A lower bound worked in full for carbonyl selenide (OCSe), (4e, 4o)

The model geometry is linear, with these bond lengths in Å: C–O 1.15; C–Se 1.71. H is the Coulomb Hamiltonian of 4 electrons in the 4 natural orbitals of a ¹A₁ CASSCF/def2-SVP solution, with 22 inner orbitals (13 a₁, 1 a₂, 4 b₁, 4 b₂) kept full.

Orbitals (C2v labels; main atomic weights):
1 (b₁), 2 (b₂): π(C–O); O 2p 75%, C 2p 19%
3 (b₁), 4 (b₂): π*(C–O, C–Se); C 2p 55%, O 2p 21%, non-valence 12%

With E_pq = Σ_σ a†_pσ a_qσ, and leaving out the constant energy of the nuclei and inner orbitals, H = Σ h_pq E_pq + ½ Σ (pq|rs)(E_pq E_rs − δ_qr E_ps). The integrals below, rounded to whole millihartrees (mEh), define this finite model, whose lower bounds say nothing about the continuum. Those not related to them by permutation symmetry are zero.
h₁₁ = −2406, h₂₂ = −2406, h₃₃ = −1643, h₄₄ = −1643, h₁₃ = 458, h₂₄ = 458
(11|11) = 637, (22|22) = 637, (33|33) = 562, (44|44) = 562, (11|22) = 582, (11|33) = 566, (11|44) = 526, (22|33) = 526, (22|44) = 566, (33|44) = 519
(12|12) = 27, (13|13) = 170, (14|14) = 16, (23|23) = 16, (24|24) = 170, (34|34) = 22
(11|13) = −167, (11|24) = −146, (12|14) = −11, (12|23) = −11, (12|34) = 20, (13|22) = −146, (13|24) = 139, (13|33) = −102, (13|44) = −92, (14|23) = 16, (14|34) = −5, (22|24) = −167, (23|34) = −5, (24|33) = −92, (24|44) = −102

Enclose its lowest singlet energy E by a trial state and a certificate short enough to check.

Energy bounds are rounded outwards (lower ones down, upper ones up), and floors on eigenvalues and the certificate's constant are rounded down. Gaps come from the printed energies.

The determinant Φ with occupations |2200⟩ has E₀ = 2h₁₁ + 2h₂₂ + (11|11) + (22|22) + 4(11|22) − 2(12|12) = −6076. These orthogonal functions have its spin:
E₃₁E₄₂Φ, with squared norm 4 and coupling to Φ 4(13|24) − 2(14|23) = 524
E₃₁²Φ/2, with coupling to Φ (13|13) = 170, lies −2h₁₁ + 2h₃₃ − (11|11) + (33|33) − 4(11|22) + 4(22|33) + 2(12|12) − 2(23|23) = 1249 above it
E₄₂²Φ/2, with coupling to Φ (24|24) = 170
E₃₁²E₄₂²Φ/4, with coupling to Φ 0
On Φ and these, H − E₀ has the lower triangle [0; 524, 6250; 170, 516, 1249; 170, 516, 0, 1249; 0, 524, 170, 170, 2660]. The coefficients 1, −0.07, −0.11, −0.11, 0.03 give E ≤ −6076 − 73.4672/1.0447 ≤ −6146.32. Full CI, which is numerically exact, gives E ≤ −6148.950, so the correlation energy E₀ − E is 72.950 mEh.

On 4 electrons, H is a sum over pairs of K = (h + h′)/3 + v, where h and h′ act on the pair's two electrons and v is their repulsion. A singlet has on average 3 singlet and 3 triplet pairs. Each costs at least K's lowest eigenvalue for its spin (the D condition). The normalized pair 11 has 2×(−2406)/3 + 637 = −967.0, and 12 has (−2406 − 2406)/3 + 582 ± 27. Here are K's blocks, as rounded lower triangles, each with a floor on its eigenvalues that was proved by exact elimination.
Singlet 11, 13, 22, 24, 33, 44: [−967.0; −20.3, −613.7; 27.0, −15.6, −967.0; −15.6, 36.0, −20.3, −613.7; 170.0, 71.7, 16.0, −7.1, −533.3; 16.0, −7.1, 170.0, 71.7, 22.0, −533.3] ≥ −1044.8
Singlet 12, 14, 23, 34: [−995.0; −4.3, −807.7; −4.3, 159.0, −807.7; 155.0, 55.7, 55.7, −554.3] ≥ −1046.4
Triplet 12, 14, 23, 34: [−1049.0; 17.7, −839.7; −17.7, −119.0, −839.7; 123.0, 65.7, −65.7, −598.3] ≥ −1080.4
Triplet 13, 24: [−953.7; 4.0, −953.7] ≥ −957.7
So E ≥ −3×1046.4 − 3×1080.4 = −6380.4, a gap of 317% of the correlation energy.

Holes give the Q condition. The full shell has the Fock elements F₁₁ = −2406 + 637 + 2×582 − 27 + 2×566 − 170 + 2×526 − 16 = 1366, F₂₂ = −2406 + 637 + 2×582 − 27 + 2×526 − 16 + 2×566 − 170 = 1366, F₃₃ = −1643 + 562 + 2×566 − 170 + 2×526 − 16 + 2×519 − 22 = 1933, F₄₄ = −1643 + 562 + 2×526 − 16 + 2×566 − 170 + 2×519 − 22 = 1933, F₁₃ = −271 and F₂₄ = −271, and the energy tr(h + F) = −1500. Its 4 holes have −F for h and the same repulsion, and form 3 singlet and 3 triplet pairs.
Singlet 11, 13, 22, 24, 33, 44: [−273.7; −108.4, −363.7; 27.0, −15.6, −273.7; −15.6, 36.0, −108.4, −363.7; 170.0, −16.5, 16.0, −7.1, −726.7; 16.0, −7.1, 170.0, −16.5, 22.0, −726.7] ≥ −797.5
Singlet 12, 14, 23, 34: [−301.7; −66.7, −557.7; −66.7, 159.0, −557.7; 155.0, −6.7, −6.7, −747.7] ≥ −797.3
Triplet 12, 14, 23, 34: [−355.7; −44.7, −589.7; 44.7, −119.0, −589.7; 123.0, 3.3, −3.3, −791.7] ≥ −825.3
Triplet 13, 24: [−703.7; 4.0, −703.7] ≥ −707.7
So E ≥ −1500 − 3×797.5 − 3×825.3 = −6368.4, a gap of 301%.

Subtracting squares first does better. Let γ_pq = ⟨E_pq⟩ and Γ_pq,rs = Σ_στ ⟨a†_pσ a†_qτ a_sτ a_rσ⟩ = Γ_qp,sr = Γ_rs,pq in a real state, so that ⟨H⟩ = Σ h_pq γ_pq + ½ Σ (pr|qs) Γ_pq,rs. ‖B‖² is ⟨B†B⟩ summed over any spin components, and P†_pq = a†_p↑a†_q↓ + a†_q↑a†_p↓ (one term if p = q).
s₁ = ‖E₁₃ + 0.66E₂₄ + 0.22E₄₂ + 0.21E₃₁‖² = 0.0441γ₁₁ + 0.0484γ₂₂ + γ₃₃ + 0.4356γ₄₄ + 1.0441Γ₁₃,₃₁ + 0.484Γ₂₄,₄₂ + 0.42Γ₁₁,₃₃ + 0.7172Γ₁₂,₃₄ + 1.4124Γ₁₄,₃₂ + 0.2904Γ₂₂,₄₄
s₂ = ‖E₁₄ − 0.98E₃₄ − 0.64E₁₂ − 0.33E₂₁‖² = 0.1089γ₁₁ + 0.4096γ₂₂ + 1.9604γ₄₄ − 1.28γ₂₄ + 0.5185Γ₁₂,₂₁ + Γ₁₄,₄₁ + 0.9604Γ₃₄,₄₃ + 0.4224Γ₁₁,₂₂ − 0.66Γ₁₁,₂₄ − 1.28Γ₁₂,₄₁ + 0.6468Γ₁₃,₂₄ + 1.2544Γ₁₄,₂₃ − 1.96Γ₁₄,₄₃
s₃ = ‖P†₁₁ − 0.15P†₁₃ + 0.12P†₃₃‖² = 1.0594 − 1.0225γ₁₁ − 0.0369γ₃₃ + 0.336γ₁₃ + 0.5Γ₁₁,₁₁ + 0.0225Γ₁₃,₁₃ + 0.0225Γ₁₃,₃₁ + 0.0072Γ₃₃,₃₃ − 0.3Γ₁₁,₁₃ + 0.12Γ₁₁,₃₃ − 0.036Γ₁₃,₃₃
s₄ = ‖P†₁₂ − 0.15P†₂₃ + 0.12P†₃₄‖² = 2.0738 − γ₁₁ − 1.0225γ₂₂ − 0.0369γ₃₃ − 0.0144γ₄₄ + 0.3γ₁₃ + 0.036γ₂₄ + Γ₁₂,₁₂ + Γ₁₂,₂₁ + 0.0225Γ₂₃,₂₃ + 0.0225Γ₂₃,₃₂ + 0.0144Γ₃₄,₃₄ + 0.0144Γ₃₄,₄₃ − 0.3Γ₁₂,₂₃ − 0.3Γ₁₂,₃₂ + 0.24Γ₁₂,₃₄ + 0.24Γ₁₂,₄₃ − 0.036Γ₂₃,₃₄ − 0.036Γ₂₃,₄₃
s₅ = ‖P†₂₂ + 0.12P†₄₄ − 0.12P†₂₄ − 0.07P†₁₃‖² = 1.053 − 0.0049γ₁₁ − 1.0144γ₂₂ − 0.0049γ₃₃ − 0.0288γ₄₄ + 0.2688γ₂₄ + 0.0049Γ₁₃,₁₃ + 0.0049Γ₁₃,₃₁ + 0.5Γ₂₂,₂₂ + 0.0144Γ₂₄,₂₄ + 0.0144Γ₂₄,₄₂ + 0.0072Γ₄₄,₄₄ − 0.14Γ₁₃,₂₂ + 0.0168Γ₁₃,₂₄ + 0.0168Γ₁₃,₄₂ − 0.0168Γ₁₃,₄₄ − 0.24Γ₂₂,₂₄ + 0.12Γ₂₂,₄₄ − 0.0288Γ₂₄,₄₄
s₆ = ‖E₂₄ + 0.32E₃₃ + 0.14E₄₂ + 0.13E₃₁‖² = 0.0169γ₁₁ + 0.0196γ₂₂ + 0.1024γ₃₃ + γ₄₄ + 0.0832γ₁₃ + 0.0169Γ₁₃,₃₁ + 1.0196Γ₂₄,₄₂ + 0.1024Γ₃₃,₃₃ + 0.26Γ₁₂,₃₄ + 0.0832Γ₁₃,₃₃ + 0.0364Γ₁₄,₃₂ + 0.28Γ₂₂,₄₄ + 0.7296Γ₂₃,₄₃
s₇ = ‖E₁₄ + 0.86E₁₂ + 0.42E₃₄ + 0.1E₂₁‖² = 0.01γ₁₁ + 0.7396γ₂₂ + 1.1764γ₄₄ + 1.72γ₂₄ + 0.7496Γ₁₂,₂₁ + Γ₁₄,₄₁ + 0.1764Γ₃₄,₄₃ + 0.172Γ₁₁,₂₂ + 0.2Γ₁₁,₂₄ + 1.72Γ₁₂,₄₁ + 0.084Γ₁₃,₂₄ + 0.7224Γ₁₄,₂₃ + 0.84Γ₁₄,₄₃
s₈ = ‖E₂₃ + 0.25E₁₄‖² = γ₃₃ + 0.0625γ₄₄ + 0.0625Γ₁₄,₄₁ + Γ₂₃,₃₂ + 0.5Γ₁₃,₄₂
s₉ = ‖E₁₃ + 0.14E₄₂ + 0.12E₃₁ − 0.03E₂₂‖² = 0.0144γ₁₁ + 0.0205γ₂₂ + γ₃₃ + 1.0144Γ₁₃,₃₁ + 0.0009Γ₂₂,₂₂ + 0.0196Γ₂₄,₄₂ + 0.24Γ₁₁,₃₃ − 0.0672Γ₁₂,₃₂ + 0.28Γ₁₂,₃₄ + 0.0336Γ₁₄,₃₂ − 0.0084Γ₂₂,₂₄
s₁₀ = ‖P†₂₃ + 0.14P†₁₂ + 0.07P†₃₄‖² = 2.049 − 0.0196γ₁₁ − 1.0196γ₂₂ − 1.0049γ₃₃ − 0.0049γ₄₄ − 0.28γ₁₃ − 0.14γ₂₄ + 0.0196Γ₁₂,₁₂ + 0.0196Γ₁₂,₂₁ + Γ₂₃,₂₃ + Γ₂₃,₃₂ + 0.0049Γ₃₄,₃₄ + 0.0049Γ₃₄,₄₃ + 0.28Γ₁₂,₂₃ + 0.28Γ₁₂,₃₂ + 0.0196Γ₁₂,₃₄ + 0.0196Γ₁₂,₄₃ + 0.14Γ₂₃,₃₄ + 0.14Γ₂₃,₄₃

In ⟨H⟩ − 244s₁ − 48s₂ − 247.3s₃ − 76.8s₄ − 190s₅ − 180s₆ − 19s₇ − 81.9s₈ − 80s₉ − 6.4s₁₀, these coefficients change:
constant: −1.0594×247.3 − 2.0738×76.8 − 1.053×190 − 2.049×6.4 ≥ −634.45
γ₁₁: −2406 − 0.0441×244 − 0.1089×48 + 1.0225×247.3 + 76.8 + 0.0049×190 − 0.0169×180 − 0.01×19 − 0.0144×80 + 0.0196×6.4 ≈ −2095.65
γ₂₂: −2406 − 0.0484×244 − 0.4096×48 + 1.0225×76.8 + 1.0144×190 − 0.0196×180 − 0.7396×19 − 0.0205×80 + 1.0196×6.4 ≈ −2178.9
γ₃₃: −1643 − 244 + 0.0369×247.3 + 0.0369×76.8 + 0.0049×190 − 0.1024×180 − 81.9 − 80 + 1.0049×6.4 ≈ −2048.01
γ₄₄: −1643 − 0.4356×244 − 1.9604×48 + 0.0144×76.8 + 0.0288×190 − 180 − 1.1764×19 − 0.0625×81.9 + 0.0049×6.4 ≈ −2044.25
γ₁₃: 916 − 0.336×247.3 − 0.3×76.8 − 0.0832×180 + 0.28×6.4 ≈ 796.68
γ₂₄: 916 + 1.28×48 − 0.036×76.8 − 0.2688×190 − 1.72×19 + 0.14×6.4 ≈ 891.82
Γ₁₁,₁₁: 318.5 − 0.5×247.3 = 194.85
Γ₁₂,₁₂: 582 − 76.8 − 0.0196×6.4 ≈ 505.07
Γ₁₂,₂₁: 27 − 0.5185×48 − 76.8 − 0.7496×19 − 0.0196×6.4 ≈ −89.06
Γ₁₃,₁₃: 566 − 0.0225×247.3 − 0.0049×190 ≈ 559.5
Γ₁₃,₃₁: 170 − 1.0441×244 − 0.0225×247.3 − 0.0049×190 − 0.0169×180 − 1.0144×80 ≈ −175.45
Γ₁₄,₄₁: 16 − 48 − 19 − 0.0625×81.9 ≈ −56.12
Γ₂₂,₂₂: 318.5 − 0.5×190 − 0.0009×80 ≈ 223.43
Γ₂₃,₂₃: 526 − 0.0225×76.8 − 6.4 ≈ 517.87
Γ₂₃,₃₂: 16 − 0.0225×76.8 − 81.9 − 6.4 ≈ −74.03
Γ₂₄,₂₄: 566 − 0.0144×190 ≈ 563.26
Γ₂₄,₄₂: 170 − 0.484×244 − 0.0144×190 − 1.0196×180 − 0.0196×80 ≈ −135.93
Γ₃₃,₃₃: 281 − 0.0072×247.3 − 0.1024×180 ≈ 260.79
Γ₃₄,₃₄: 519 − 0.0144×76.8 − 0.0049×6.4 ≈ 517.86
Γ₃₄,₄₃: 22 − 0.9604×48 − 0.0144×76.8 − 0.1764×19 − 0.0049×6.4 ≈ −28.59
Γ₄₄,₄₄: 281 − 0.0072×190 ≈ 279.63
Γ₁₁,₁₃: −334 + 0.3×247.3 = −259.81
Γ₁₁,₂₂: 27 − 0.4224×48 − 0.172×19 ≈ 3.46
Γ₁₁,₂₄: −22 + 0.66×48 − 0.2×19 = 5.88
Γ₁₁,₃₃: 170 − 0.42×244 − 0.12×247.3 − 0.24×80 ≈ 18.64
Γ₁₂,₂₃: −22 + 0.3×76.8 − 0.28×6.4 ≈ −0.75
Γ₁₂,₃₂: −292 + 0.3×76.8 + 0.0672×80 − 0.28×6.4 ≈ −265.38
Γ₁₂,₃₄: 278 − 0.7172×244 − 0.24×76.8 − 0.26×180 − 0.28×80 − 0.0196×6.4 ≈ 15.25
Γ₁₂,₄₁: −22 + 1.28×48 − 1.72×19 = 6.76
Γ₁₂,₄₃: 32 − 0.24×76.8 − 0.0196×6.4 ≈ 13.44
Γ₁₃,₂₂: −22 + 0.14×190 = 4.6
Γ₁₃,₂₄: 40 − 0.6468×48 − 0.0168×190 − 0.084×19 ≈ 4.17
Γ₁₃,₃₃: −204 + 0.036×247.3 − 0.0832×180 ≈ −210.07
Γ₁₃,₄₂: 32 − 0.0168×190 − 0.5×81.9 ≈ −12.14
Γ₁₃,₄₄: −10 + 0.0168×190 ≈ −6.81
Γ₁₄,₂₃: 40 − 1.2544×48 − 0.7224×19 ≈ −33.94
Γ₁₄,₃₂: 278 − 1.4124×244 − 0.0364×180 − 0.0336×80 ≈ −75.87
Γ₁₄,₄₃: −10 + 1.96×48 − 0.84×19 = 68.12
Γ₂₂,₂₄: −334 + 0.24×190 + 0.0084×80 ≈ −287.73
Γ₂₂,₄₄: 170 − 0.2904×244 − 0.12×190 − 0.28×180 ≈ 25.94
Γ₂₃,₃₄: −10 + 0.036×76.8 − 0.14×6.4 ≈ −8.13
Γ₂₃,₄₃: −184 + 0.036×76.8 − 0.7296×180 − 0.14×6.4 ≈ −313.46
Γ₂₄,₄₄: −204 + 0.0288×190 ≈ −198.53
Sharing each, unrounded, among its equal moments gives new integrals, and a new K.
Singlet 11, 13, 22, 24, 33, 44: [−1007.40; 4.07, −997.17; 3.46, 3.25, −1005.74; 4.16, −3.99, 6.75, −980.38; 18.64, 39.24, 16.00, −7.07, −843.77; 16.00, −4.81, 25.94, 69.82, 22.00, −803.57] ≥ −1010.47
Singlet 12, 14, 23, 34: [−1008.83; 6.02, −910.08; −0.28, −54.90, −965.13; 14.34, 74.84, −12.16, −874.81] ≥ −1010.47
Triplet 12, 14, 23, 34: [−830.72; −0.74, −797.85; −0.47, 20.96, −817.07; 0.90, 6.72, 4.03, −817.63] ≥ −830.84
Triplet 13, 24: [−646.27; 8.15, −708.52] ≥ −709.58
So E ≥ −634.45 − 3×1010.47 − 3×830.84 = −6158.38, a gap of 13%, and with the short trial state −6158.38 ≤ E ≤ −6146.32.

What each square buys, with the weights optimized afresh each time:
square | E ≥ with those up to it | E ≥ with all but it
s₁ | −6251.5 | −6305.5
s₂ | −6249.4 | −6216.6
s₃ | −6205.1 | −6210.5
s₄ | −6201.1 | −6200.7
s₅ | −6181.1 | −6200.3
s₆ | −6177.4 | −6180.2
s₇ | −6167.9 | −6177.4
s₈ | −6163.8 | −6164.2
s₉ | −6159.6 | −6162.7
s₁₀ | −6158.3 | −6159.6

A semidefinite program over all squares of aa, a†a† and a†a (DQG) certifies −6150.730 (a gap of 2.4%, in 0.04 s). Adding T1 and T2′, the sums of two squares of cubic operators whose three-electron terms cancel, gives −6149.454 (a gap of 0.69%, in 0.1 s).